Weighted clusters for the spin-1/2 Heisenberg model on the doubly decorated face-centred cubic lattice, J = (1, 1)

Spins 1/2 sit on the infinite face-centred cubic lattice with two extra sites in a row on every bond. Its 3D cell has 13 sites (A, B1 to B12), and B11(−1,0,−1) is B11 shifted by (−1,0,−1) cells. Each cell's 18 bonds form two symmetry classes:
class 1, J₁ = 1: A–B1, A–B2, A–B3, A–B4, A–B5, A–B6, A–B7, A–B8, A–B9, A–B10, A–B11(−1,0,−1), A–B12 (making twelve-arm stars)
class 2, J₂ = 1: B1–B2(0,1,1), B3–B11, B4–B8(1,−1,0), B5–B12(0,0,1), B6–B7(0,−1,0), B9–B10(−1,0,0) (making dimers)
H = Σ J Sᵢ·Sⱼ counts each bond once, with ħ = 1. Bound the ground-state energy per site, e.

Bounds are rounded outwards (lower ones down, upper ones up). Unless stated otherwise, gaps and percentages come from the printed numbers.

Let c₁, c₂ be the means of ⟨S·S⟩ over each class. Then e = (12/13)c₁ + (6/13)c₂. Adding angular momenta shows c₁ + c₂ ≥ −1 on a two-arm star (B1, A, B2(0,1,1)) and 12c₁ ≥ −7/2 on a twelve-arm star. Multiplying by 6/13 and 1/26 and summing gives e ≥ −0.5962.

Any state bounds e from above. These repeat a unit along the given cell vectors, perhaps with commuting or disjoint gates on top, so that interval arithmetic can evaluate them on the infinite lattice.
optimized unit | repeated by | e ≤
26 unentangled spins | (1,0,0) (1,−1,1) (0,1,1) | −0.2884
26 spins with 36 commuting gates exp(−iθSᶻSᶻ), one a bond, in local axes | (1,0,0) (1,−1,1) (0,1,1) | −0.4404
one 14-site and one 12-site cluster | (1,0,0) (1,−1,1) (0,1,1) | −0.4317
one 14-site and one 12-site cluster joined by two 4-site and one 2-site gate | (1,0,0) (1,−1,1) (0,1,1) | −0.4470

For Anderson's cluster bound, spread one cell's total couplings, 12 for c₁ and 6 for c₂, over the matching terms in a cluster, to make an operator W. Averaged over its symmetry copies, ⟨W⟩ = 13e in the ground state, so e ≥ λ/13 for its lowest eigenvalue λ. The weights can be tuned, and other terms added with weights that cancel over equivalent places, since neither changes that average. These are six of 44 clusters tried with tuned weights, each the best trade-off of bound and simplicity in its size range, except IV, picked as a weaker contrast:
I, B1 with its two neighbours and two further sites: B1, B2(0,1,1), A, B9, B10
II, B1 with its two neighbours and five further sites: B1, B2(0,1,1), A, A(0,1,1), B3, B5, B7, B8
III, a class-1 bond with seven of its twelve neighbours and two further sites: A, B1, B2(0,1,1), B9, B10, B9(1,0,0), B10(−1,0,0), B4, B6, B12, B11(−1,0,−1)
IV, a dodecagon: A, B3, B11, A(1,0,1), B6(1,0,1), B7(1,−1,1), A(1,−1,1), B11(0,−1,0), B3(0,−1,0), A(0,−1,0), B7(0,−1,0), B6
V, a class-1 bond with eight of its twelve neighbours and three further sites: A, B1, B2(0,1,1), B2, B1(0,−1,−1), B9, B10, B3, B5, B7, B8, B9(1,0,0), B10(−1,0,0)
VI, B1 with its two neighbours and eleven further sites: B1, B2(0,1,1), A, A(0,1,1), B2, B1(0,−1,−1), B9, B10, B3, B5, B7, B8, B9(1,0,0), B10(−1,0,0)

The table has certified lower bounds on e, with the number of free weights in brackets. The gap is from a row's best bound to the best trial state's energy, relative to that energy's magnitude, 0.4470.
cluster | sites | bonds by class | equal weights | tuned weights | added pair terms | added four-site terms | gap | seconds
I | 5 | 3+1 | −0.6789 | −0.6394 (1) | none free | none free | 43% | <0.1
II | 8 | 6+1 | −0.6005 | −0.5759 (2) | −0.5642 (4) | −0.5639 (5) | 26% | 0.3
III | 11 | 7+3 | −0.5761 | −0.5562 (3) | −0.5423 (10) | −0.5403 (54) | 21% | 0.9
IV | 12 | 8+4 | −0.6217 | none free | none free | none free | 39% | 0.1
V | 13 | 8+4 | −0.5599 | −0.5434 (5) | −0.5320 (23) | not run | 19% | 1
VI | 14 | 9+4 | −0.5659 | −0.5387 (6) | −0.5246 (25) | not run | 17% | 3
On VI, tuned weights close 23% of the gap from −0.5659 and added pair terms 12%. The 11 sites of III beat the 12 of IV by 0.0814.

Number the sites of VI from 1 to 14. Each row's terms share its weight evenly.
for | terms | equal weight | mean in a ground state of that W | tuned weight
c₁ | 1–3 | 4/3 | −0.257 | 2.6
c₁ | 2–4 | 4/3 | −0.535 | 0.9
c₁ | 3–5 | 4/3 | −0.163 | 1.7
c₁ | 3–7, 3–8 | 8/3 | −0.163 | 3.5
c₁ | 3–9, 3–10, 3–11, 3–12 | 16/3 | −0.336 | 3.3
c₂ | 1–2 | 1.5 | −0.451 | 3
c₂ | 5–6 | 1.5 | −0.706 | 1
c₂ | 7–14, 8–13 | 3 | −0.706 | 2
Equal weights let c₁ be −0.535 on 2–4 but −0.163 on the equivalent 3–7. Tuning gives these two terms the weights 0.90 and 1.8, and both means become −0.270 in a mixture of the tuned W's lowest states. For total Sᶻ = 0, 1, 2, 3, 4, W's lowest levels are −7.0032, −7.0032, −7.0032, −6.4692, −5.6988, and no other sector goes below the least of them. With these rounded weights, interval Cholesky factorization proves W ≥ −7.0033, so e ≥ −0.5388. The table's −0.5387 comes from a separate certificate, with the weights tuned to seven decimals.

That optimum still tells apart operators that the lattice makes equivalent. Added terms equalize the sets (a), (b) and (c) in turn, each the best of up to four tried, using six of the 19 further free weights.
set | added terms | mean just before its turn | weight
(a) | S·S on 1–7, 1–8 | 0.108 | −0.6
(a) | S·S on 5–7, 5–8 | 0.124 | 0.05
(a) | S·S on 9–11, 10–12 | 0.250 | 0.55
(b) | S·S on 1–9, 1–10, 1–11, 1–12 | 0.124 | −1.19
(b) | S·S on 7–10, 7–12, 8–9, 8–11 | 0.146 | 0.65
(b) | S·S on 9–10, 11–12 | 0.204 | 0.54
(c) | S·S on 5–9, 5–10, 5–11, 5–12 | 0.149 | −0.78
(c) | S·S on 7–9, 7–11, 8–10, 8–12 | 0.150 | 0.24
(c) | S·S on 9–12, 10–11 | 0.245 | 0.54
The eight earlier weights are now 2.38, 0.98, 1.61, 2.75, 4.28, 3.6, 1.27, 1.13. With this rounding, W ≥ −6.8484, so e ≥ −0.5268, a gain of 0.012. With unrounded weights, the three steps bring 65.3%, 7.5% and 27.2% of the gain. The table's −0.5246 comes from a separate certificate, with all 25 free weights tuned to seven decimals.

The best lower bound is the table's entry for VI with added pair terms, whose certificate isn't printed. So −0.5246 ≤ e ≤ −0.4470, which is 0.1586 to 0.2362 below the unentangled state's −0.2884. Diagonalizing 13 sites with periods (1,0,0) (0,1,0) (0,0,1) gives an uncertified −0.3462, which the upper bound rules out for the infinite lattice.
uncertified mean | optimum of cluster VI | best trial state | difference × coefficient in e
c₁ | −0.2547 | −0.1618 | 0.0858
c₂ | −0.6270 | −0.6451 | −0.0084
The last column adds up to 0.0774, which differs from cluster VI's gap of 0.0776 owing to rounding.

Retuning cluster V, without added terms, at other values of J₂ gives these bounds, beside its uncertified means:
J₂ | e ≥ | c₁ | c₂
0.25 | −0.3369 | −0.30 | −0.50
0.5 | −0.4002 | −0.29 | −0.58
0.75 | −0.4702 | −0.28 | −0.62
1.25 | −0.6185 | −0.26 | −0.66
1.5 | −0.6947 | −0.25 | −0.66
2 | −0.8488 | −0.25 | −0.67
Used as a trial state at another J₂, the original ground state has energy e + ((6/13)c₂)(J₂ − 1), which can't be below that row's bound. Since e ≤ −0.4470, J₂ = 0.25 gives c₂ ≤ (−0.3369 + 0.4470)/(−9/26) ≤ −0.318.